Energy bounds for the spin-½ XXZ chain with bonds from the substitution A → AAAB, B → AA

An infinite chain has spins Sₙ of length ½ (ħ = 1). A bond of type A adds SˣₙSˣₙ₊₁ + SʸₙSʸₙ₊₁ + 2 SᶻₙSᶻₙ₊₁ to H, and one of type B adds 0.5 (SˣₙSˣₙ₊₁ + SʸₙSʸₙ₊₁) + SᶻₙSᶻₙ₊₁. The letters are those of the infinite word that A → AAAB, B → AA generates. Bound the ground-state energy per site, e.

Bounds are rounded outwards (lower ones down, upper ones up). Gaps come from the printed bounds.

The word begins AAABAAABAAABAAAAABAAABAA. The letter counts transform by [[3, 2], [1, 0]], with leading eigenvalue (3 + √17)/2, so A and B have frequencies (−1 + √17)/4 and (5 − √17)/4. Counting longer words in the substituted ones gives theirs likewise. Share each term equally among the windows of three spins that hold it. H is the sum of the windows' operators, so e is at least the mean of their lowest levels.

bonds | frequency | operator | lowest level
AA | (−3 + √17)/2 | 0.5 (Sˣ₁Sˣ₂ + Sʸ₁Sʸ₂) + Sᶻ₁Sᶻ₂ + 0.5 (Sˣ₂Sˣ₃ + Sʸ₂Sʸ₃) + Sᶻ₂Sᶻ₃ | −(1 + √3)/4 ≈ −0.6830
AB | (5 − √17)/4 | 0.5 (Sˣ₁Sˣ₂ + Sʸ₁Sʸ₂) + Sᶻ₁Sᶻ₂ + 0.25 (Sˣ₂Sˣ₃ + Sʸ₂Sʸ₃) + 0.5 Sᶻ₂Sᶻ₃ | −(3 + √33)/16 ≈ −0.5465
BA | (5 − √17)/4 | 0.25 (Sˣ₁Sˣ₂ + Sʸ₁Sʸ₂) + 0.5 Sᶻ₁Sᶻ₂ + 0.5 (Sˣ₂Sˣ₃ + Sʸ₂Sʸ₃) + Sᶻ₂Sᶻ₃ | −(3 + √33)/16 ≈ −0.5465

So e ≥ −0.6232.

On four spins equal shares give −0.6547. Shares may depend on the word, if they still add up along the chain. These optimized and rounded ones do better:

bonds | frequency | operator | lowest level
AAA | (−11 + 3√17)/4 | 0.25 (Sˣ₁Sˣ₂ + Sʸ₁Sʸ₂) + 0.5 Sᶻ₁Sᶻ₂ + 0.5 (Sˣ₂Sˣ₃ + Sʸ₂Sʸ₃) + Sᶻ₂Sᶻ₃ + 0.25 (Sˣ₃Sˣ₄ + Sʸ₃Sʸ₄) + 0.5 Sᶻ₃Sᶻ₄ | −(1 + √3)/4 ≈ −0.68301
AAB | (5 − √17)/4 | 0.25 (Sˣ₁Sˣ₂ + Sʸ₁Sʸ₂) + 0.5 Sᶻ₁Sᶻ₂ + 0.5 (Sˣ₂Sˣ₃ + Sʸ₂Sʸ₃) + Sᶻ₂Sᶻ₃ + 0.25 Sᶻ₃Sᶻ₄ | −0.58204
ABA | (5 − √17)/4 | 0.25 (Sˣ₁Sˣ₂ + Sʸ₁Sʸ₂) + 0.5 Sᶻ₁Sᶻ₂ + 0.5 (Sˣ₂Sˣ₃ + Sʸ₂Sʸ₃) + 0.5 Sᶻ₂Sᶻ₃ + 0.25 (Sˣ₃Sˣ₄ + Sʸ₃Sʸ₄) + 0.5 Sᶻ₃Sᶻ₄ | −0.59485
BAA | (5 − √17)/4 | 0.25 Sᶻ₁Sᶻ₂ + 0.5 (Sˣ₂Sˣ₃ + Sʸ₂Sʸ₃) + Sᶻ₂Sᶻ₃ + 0.25 (Sˣ₃Sˣ₄ + Sʸ₃Sʸ₄) + 0.5 Sᶻ₃Sᶻ₄ | −0.58204

So e ≥ −0.6195.

On five spins equal shares give −0.6017. These optimized and rounded ones do better:

bonds | frequency | operator | lowest level
AAAA | −4 + √17 | 0.25 (Sˣ₁Sˣ₂ + Sʸ₁Sʸ₂) + 0.3 Sᶻ₁Sᶻ₂ + 0.25 (Sˣ₂Sˣ₃ + Sʸ₂Sʸ₃) + 0.7 Sᶻ₂Sᶻ₃ + 0.25 (Sˣ₃Sˣ₄ + Sʸ₃Sʸ₄) + 0.7 Sᶻ₃Sᶻ₄ + 0.25 (Sˣ₄Sˣ₅ + Sʸ₄Sʸ₅) + 0.3 Sᶻ₄Sᶻ₅ | −0.6470
AAAB | (5 − √17)/4 | 0.25 (Sˣ₁Sˣ₂ + Sʸ₁Sʸ₂) + 0.3 Sᶻ₁Sᶻ₂ + 0.45 (Sˣ₂Sˣ₃ + Sʸ₂Sʸ₃) + 0.9 Sᶻ₂Sᶻ₃ + 0.6 (Sˣ₃Sˣ₄ + Sʸ₃Sʸ₄) + 1.6 Sᶻ₃Sᶻ₄ + 0.25 (Sˣ₄Sˣ₅ + Sʸ₄Sʸ₅) + 0.4 Sᶻ₄Sᶻ₅ | −1.0344
AABA | (5 − √17)/4 | 0.05 (Sˣ₁Sˣ₂ + Sʸ₁Sʸ₂) + 0.1 Sᶻ₁Sᶻ₂ + 0.1 (Sˣ₂Sˣ₃ + Sʸ₂Sʸ₃) + 0.1 Sᶻ₂Sᶻ₃ + 0.1 Sᶻ₃Sᶻ₄ + 0.05 (Sˣ₄Sˣ₅ + Sʸ₄Sʸ₅) | −0.1171
ABAA | (5 − √17)/4 | 0.05 (Sˣ₁Sˣ₂ + Sʸ₁Sʸ₂) + 0.1 Sᶻ₂Sᶻ₃ + 0.1 (Sˣ₃Sˣ₄ + Sʸ₃Sʸ₄) + 0.1 Sᶻ₃Sᶻ₄ + 0.05 (Sˣ₄Sˣ₅ + Sʸ₄Sʸ₅) + 0.1 Sᶻ₄Sᶻ₅ | −0.1171
BAAA | (5 − √17)/4 | 0.25 (Sˣ₁Sˣ₂ + Sʸ₁Sʸ₂) + 0.4 Sᶻ₁Sᶻ₂ + 0.6 (Sˣ₂Sˣ₃ + Sʸ₂Sʸ₃) + 1.6 Sᶻ₂Sᶻ₃ + 0.45 (Sˣ₃Sˣ₄ + Sʸ₃Sʸ₄) + 0.9 Sᶻ₃Sᶻ₄ + 0.25 (Sˣ₄Sˣ₅ + Sʸ₄Sʸ₅) + 0.3 Sᶻ₄Sᶻ₅ | −1.0344

So e ≥ −0.5846.

From above, cut the chain into blocks in symmetrized ground states, so that cut bonds average to zero. For example, open blocks have ground energies −1.000 for A, −0.500 for B, −2.186 for AAA, −1.750 for AAB and −2.045 for ABA. Optimized cuts give e ≤ −0.49999 for blocks of up to 2 spins, −0.540 for 4, −0.553 for 6, −0.558 for 8, −0.560 for 10, −0.560 for 12 and −0.562 for 14. With up to six, the main blocks are AAA (63% of the spins) and AAAAA (37%). After 5 substitutions A and B become blocks of 634 and 356 spins that tile the chain with the frequencies of A and B. On them, matrix-product states of bond dimension 16 have energies of at most −359.62 and −201.75, so the mean energy over the mean length gives e ≤ −0.5671.

In the optimized lower bounds below, each window may pass to the next any operator on their common spins, which can beat the shares printed above. A gap is the distance to −0.5671, as a fraction of |e| ≈ 0.5671.

spins | words | equal shares | gap | optimized | gap | time
3 | 3 | −0.6232 | 9.9% | −0.6232 | 9.9% | 0.09 s
4 | 4 | −0.6547 | 15% | −0.616 | 8.6% | 0.2 s
5 | 5 | −0.6017 | 6.1% | −0.584 | 3.0% | 0.3 s
6 | 7 | −0.614 | 8.3% | −0.582 | 2.6% | 1 s
7 | 8 | −0.592 | 4.4% | −0.5742 | 1.3% | 10 s

Hence −0.5742 ≤ e ≤ −0.5671. The lower bound comes from the optimized windows of seven spins in this table, by a separate certificate that is not printed.